Two-electron density-matrix bounds for methyl nitrite (CH₃ONO), (12e, 11o)

The model geometry is Cs, with these bond lengths in Å: C–O1 1.42; N–O1 1.33; N–O2 1.20; C–H1 1.09; C–H2, C–H3 1.09. Angles: N–O1–C 119°, O2–N–O1 117°, H1–C–O1 106°, H2–C–O1 110°. Dihedrals: H2–C–O1–N −60°, O2–N–O1–C 0°, N–O1–C–H1 180°. H is the Coulomb Hamiltonian of 12 electrons in the 11 natural orbitals of a ¹A′ CASSCF/cc-pVDZ solution, with 10 inner orbitals (10 a′) kept full. This finite model is defined by its integrals in double precision, and its lower bounds say nothing about the continuum.

Orbitals (Cs labels; main atomic weights):
1 (a″): O1 2p
2 (a′): σ(C–H); H 1s 45%, C 2s 41%
3 (a′): σ(C–H1); C 2p 56%, H1 1s 28%
4 (a″): σ(C–H2, C–H3); C 2p 54%, H2/H3 1s 44%
5 (a′): σ(N–O2); O2 2p 55%, N 2p 39%
6 (a″): π(N–O2); O2 2p 62%, N 2p 34%
7 (a″): π*(N–O2); N 2p 55%, O2 2p 36%
8 (a′): σ*(N–O2); N 2p 34%, O2 2p 32%, N 2s 16%
9 (a″): σ*(C–H2, C–H3); H2/H3 1s 53%, C 2p 38%
10 (a′): σ*(C–H1); C 2p 37%, H1 1s 30%
11 (a′): σ*(C–H); C 2s 38%, H2/H3 1s 28%, H1 1s 23%

The determinant Φ with occupations |22222200000⟩ lies at −243.6822 hartree. E is H's lowest singlet eigenvalue, in millihartree (mEh) from there, and −E will be called the correlation energy. How closely does each positivity condition bound E, and what does it forbid?

Energy bounds are rounded outwards (lower ones down, upper ones up). The gaps and percentages that follow come from the printed numbers, and are rounded down where marked ≥.

⟨H⟩ is linear in the one- and two-electron density matrices (the moments), so its minimum under conditions that every state obeys is a lower bound, here certified in interval arithmetic. The minimizing moments are called the optimum. With annihilators a, occupations n = a†a and their total N, ⟨B†B⟩ ≥ 0 for any linear combination B of monomials aa (D), a†a† (Q) or a†a (G). For aaa (T1) or a†aa (T2), the three-electron terms cancel in ⟨B†B + BB†⟩ ≥ 0. The moments are spin-invariant, and obey the sum rules ⟨X(N − 12)⟩ = ⟨XS_z⟩ = 0 for X = 1 or a†a. So the 12 electrons form 21 singlet and 45 triplet pairs, and the 10 holes 15 and 30. The 1,957 distinct moments fill blocks of these sizes.
operators | A′ | A″
D, Q, spin 0 | 36 | 30
D, Q, spin 1 | 25 | 30
G, spin 0 | 61 | 60
G, spin 1 | 61 | 60
T1, spin 1/2 | 220 | 220
T1, spin 3/2 | 80 | 85
T2, spin 1/2 | 666 | 665
T2, spin 3/2 | 300 | 305

H couples Φ by V = 197 mEh to a function with occupations |22222020000⟩ that lies Δ = 867 above it, so those two alone reach about Δ/2 − √(V² + Δ²/4) = −43. Full CI (30,592 ¹A′ functions) gives a state Ψ with the leading weights |22222200000⟩ 0.921, |22222020000⟩ 0.029, |22221111000⟩ 0.013, |22220202000⟩ 0.0053, |21122200011⟩ 0.0047, |21212200101⟩ 0.0044 and occupations 1.998, 1.984, 1.979, 1.978, 1.973, 1.924, 0.078, 0.027, 0.020, 0.020, 0.019. Ψ proves E ≤ −149.528 and is numerically exact, so a lower bound's gap to that is its own slack. Among cheaper upper bounds, CISD (256 functions) gives −140.6, CISDT (1,756 functions) gives −141.2 and CISDTQ (6,814 functions) gives −149.29.

In the ladder, Pauli caps each spin orbital at one electron. An eigenvalue is the least value of a condition's mean square over B with coefficients of norm 1, and the last column has those below −10⁻⁵ of the next two conditions, at each optimum.
conditions | E ≥ | gap | gap over −E | seconds | eigenvalues
D | −13830 | 13680.472 | 9149% | 2.5 | Q −5.0, G −30
D+Pauli | −9760 | 9610.472 | 6427% | 2.9 | Q −1.0, G −10
DQ | −2191 | 2041.472 | 1365% | 3.3 | G −4.0, T1 −0.50
DG | −166.05 | 16.522 | 11% | 3.7 | Q −0.039, T1 −0.036
DQG | −157.73 | 8.202 | 5.5% | 4.4 | T1 −0.0050, T2 −0.014
DQG+T1 | −152.10 | 2.572 | 1.7% | 8.9 | T2 −0.012
DQG+T2 | −149.796 | 0.268 | 0.18% | 109 | T1 −0.00002
DQG+T1+T2 | −149.794 | 0.266 | 0.18% | 112 | –

D alone lets orbital 5 [σ(N–O2)] hold 5.95 electrons, and Pauli closes 30% of the D gap.

The D+Pauli optimum violates Q, for example on orbital 5 [σ(N–O2)]. For B = a†₅↑a†₅↓, B†B = (1−n₅↑)(1−n₅↓) = 1 − n₅↑ − n₅↓ + n₅↑n₅↓ has the mean 0.006 in Ψ, but −0.991 in that optimum. In all, Q closes 79% of the D+Pauli gap. Imposing this inequality alone gives E ≥ −9058, or 9.3% of the gain from Q.

The DQ optimum violates G, for example on orbitals 3 [σ(C–H1)] and 5 [σ(N–O2)]. For B = a†₃↑a₅↓, B†B = (1−n₃↑)n₅↓ = n₅↓ − n₃↑n₅↓ has the mean 0.010 in Ψ, but −0.873 in that optimum. In all, G closes 99.6% of the DQ gap. Imposing this inequality alone gains next to nothing. All of G on these 2 orbitals gains next to nothing.

The DG optimum violates Q, for example on orbitals 1 [O1 2p] and 7 [π*(N–O2)]. Take B₁ = a†₇↑a†₇↓ and B₂ = a†₁↑a†₁↓.
rounded mean of | Ψ | DG
B₁†B₁ = (1−n₇↑)(1−n₇↓) = 1 − n₇↑ − n₇↓ + n₇↑n₇↓ | 0.954 | 0.942
B₂†B₂ = (1−n₁↑)(1−n₁↓) = 1 − n₁↑ − n₁↓ + n₁↑n₁↓ | 0.001 | −0.003
B₁†B₂ = a₇↓a₇↑a†₁↑a†₁↓ = a†₁↑a†₁↓a₇↓a₇↑ | −0.024 | −0.086
The last column's −0.003 for B₂ is already impossible, and the cross term makes it worse. For B = B₁ + 7B₂, ⟨B†B⟩ = 0.942 − 49×0.003 − 14×0.086 = −0.409, against 0.667 in Ψ. In all, Q closes 50% of the DG gap. Imposing this 2×2 block alone gives E ≥ −164.36, or 20% of the gain from Q. All of Q on these 2 orbitals gives E ≥ −163.52, or 30% of that gain.

The DQG optimum violates T1, for example on orbitals 6 [π(N–O2)], 7 [π*(N–O2)] and 11 [σ*(C–H)]. Take B₁ = a₁₁↑a₇↓a₇↑ and B₂ = a₁₁↑a₆↓a₆↑ (braces are anticommutators).
rounded mean of | Ψ | DQG
{B₁†, B₁} = n₇↑n₇↓n₁₁↑ + (1−n₇↑)(1−n₇↓)(1−n₁₁↑) = 1 − n₇↑ − n₇↓ − n₁₁↑ + n₇↑n₇↓ + n₇↑n₁₁↑ + n₇↓n₁₁↑ | 0.9451 | 0.9536
{B₂†, B₂} = n₆↑n₆↓n₁₁↑ + (1−n₆↑)(1−n₆↓)(1−n₁₁↑) | 0.0400 | 0.0301
{B₁†, B₂} = [n₁₁↑ + (1−n₁₁↑)]a†₇↑a†₇↓a₆↓a₆↑ = a†₇↑a†₇↓a₆↓a₆↑ | −0.1710 | −0.1760
In the last column the cross term's size exceeds the Cauchy–Schwarz limit √(0.9536×0.0301) = 0.1694. For B = B₁ + 5B₂, ⟨B†B + BB†⟩ = 0.9536 + 25×0.0301 − 10×0.1760 = −0.0539, against 0.2351 in Ψ. In all, T1 closes 69% of the DQG gap. Imposing this 2×2 block alone gains next to nothing. All of T1 on these 3 orbitals gains next to nothing.

The DQG optimum violates T2, for example on orbitals 6 [π(N–O2)], 7 [π*(N–O2)] and 11 [σ*(C–H)]. Take B₁ = a†₁₁↓a₆↓a₆↑ and B₂ = a†₁₁↓a₇↓a₇↑.
rounded mean of | Ψ | DQG
{B₁†, B₁} = n₆↑n₆↓(1−n₁₁↓) + (1−n₆↑)(1−n₆↓)n₁₁↓ = n₁₁↓ + n₆↑n₆↓ − n₆↑n₁₁↓ − n₆↓n₁₁↓ | 0.9460 | 0.9573
{B₂†, B₂} = n₇↑n₇↓(1−n₁₁↓) + (1−n₇↑)(1−n₇↓)n₁₁↓ | 0.0406 | 0.0297
{B₁†, B₂} = [(1−n₁₁↓) + n₁₁↓]a†₆↑a†₆↓a₇↓a₇↑ = a†₆↑a†₆↓a₇↓a₇↑ | −0.1710 | −0.1760
In the last column the cross term's size exceeds the Cauchy–Schwarz limit √(0.9573×0.0297) = 0.1686. For B = B₁ + 5B₂, ⟨B†B + BB†⟩ = 0.9573 + 25×0.0297 − 10×0.1760 = −0.0602, against 0.2510 in Ψ. In all, T2 closes 97% of the DQG gap. Imposing this 2×2 block alone gains next to nothing. All of T2 on these 3 orbitals gains next to nothing.

The DQG+T1 optimum violates T2, for example on orbitals 1 [O1 2p], 7 [π*(N–O2)] and 9 [σ*(C–H2, C–H3)]. Take B₁ = a†₁↓a₉↑a₁↑ and B₂ = a†₁↓a₇↑a₁↑.
rounded mean of | Ψ | DQG+T1
{B₁†, B₁} = n₁↑(1−n₁↓)n₉↑ + (1−n₁↑)n₁↓(1−n₉↑) = n₁↓ − n₁↑n₁↓ + n₁↑n₉↑ − n₁↓n₉↑ | 0.000165 | 0.000104
{B₂†, B₂} = n₁↑(1−n₁↓)n₇↑ + (1−n₁↑)n₁↓(1−n₇↑) | 0.000083 | 0.000038
{B₁†, B₂} = [n₁↑(1−n₁↓) − (1−n₁↑)n₁↓]a†₉↑a₇↑ = (n₁↑ − n₁↓)a†₉↑a₇↑ | 0.000056 | 0.000099
In the last column the cross term's size exceeds the Cauchy–Schwarz limit √(0.000104×0.000038) = 0.000063. For B = B₁ − B₂, ⟨B†B + BB†⟩ = 0.000104 + 0.000038 − 2×0.000099 = −0.000056, against 0.000136 in Ψ. In all, T2 closes 90% of the DQG+T1 gap. Imposing this 2×2 block alone gains next to nothing. All of T2 on these 3 orbitals gains next to nothing.

The optima's moments, here and above, are uncertified. In this selection, n with no arrow counts both spins, and S is an orbital's spin.
rounded mean of | Ψ | DQG+T1+T2 | DQG+T1 | DQG | DQ
n₁ | 1.998 | 1.998 | 1.998 | 1.996 | 1.934
n₂ | 1.984 | 1.984 | 1.984 | 1.982 | 1.016
n₃ | 1.979 | 1.979 | 1.978 | 1.977 | 1.006
n₄ | 1.978 | 1.978 | 1.977 | 1.976 | 1.015
n₅ | 1.973 | 1.973 | 1.972 | 1.971 | 1.000
n₆ | 1.924 | 1.924 | 1.922 | 1.919 | 1.006
n₇ | 0.078 | 0.078 | 0.080 | 0.086 | 1.022
n₈ | 0.027 | 0.027 | 0.029 | 0.029 | 1.000
n₉ | 0.020 | 0.020 | 0.021 | 0.023 | 1.007
n₁₀ | 0.020 | 0.020 | 0.020 | 0.023 | 0.997
n₁₁ | 0.019 | 0.019 | 0.020 | 0.019 | 0.998
a†₇↑a†₇↓a₆↓a₆↑ | −0.171 | −0.171 | −0.172 | −0.176 | 0.001
a†₈↑a†₈↓a₅↓a₅↑ | −0.077 | −0.078 | −0.078 | −0.082 | 0.001
a†₉↑a†₉↓a₄↓a₄↑ | −0.066 | −0.066 | −0.067 | −0.071 | 0.324
S₅·S₈ | −0.009 | −0.009 | −0.010 | −0.010 | 0.000
S₆·S₇ | −0.009 | −0.009 | −0.010 | −0.008 | −0.002

So −149.794 ≤ E ≤ −149.528. CISD provably holds at least 140.6/157.73 ≥ 89.1% of the correlation energy by DQG, and 140.6/149.794 ≥ 93.8% by DQG+T1+T2.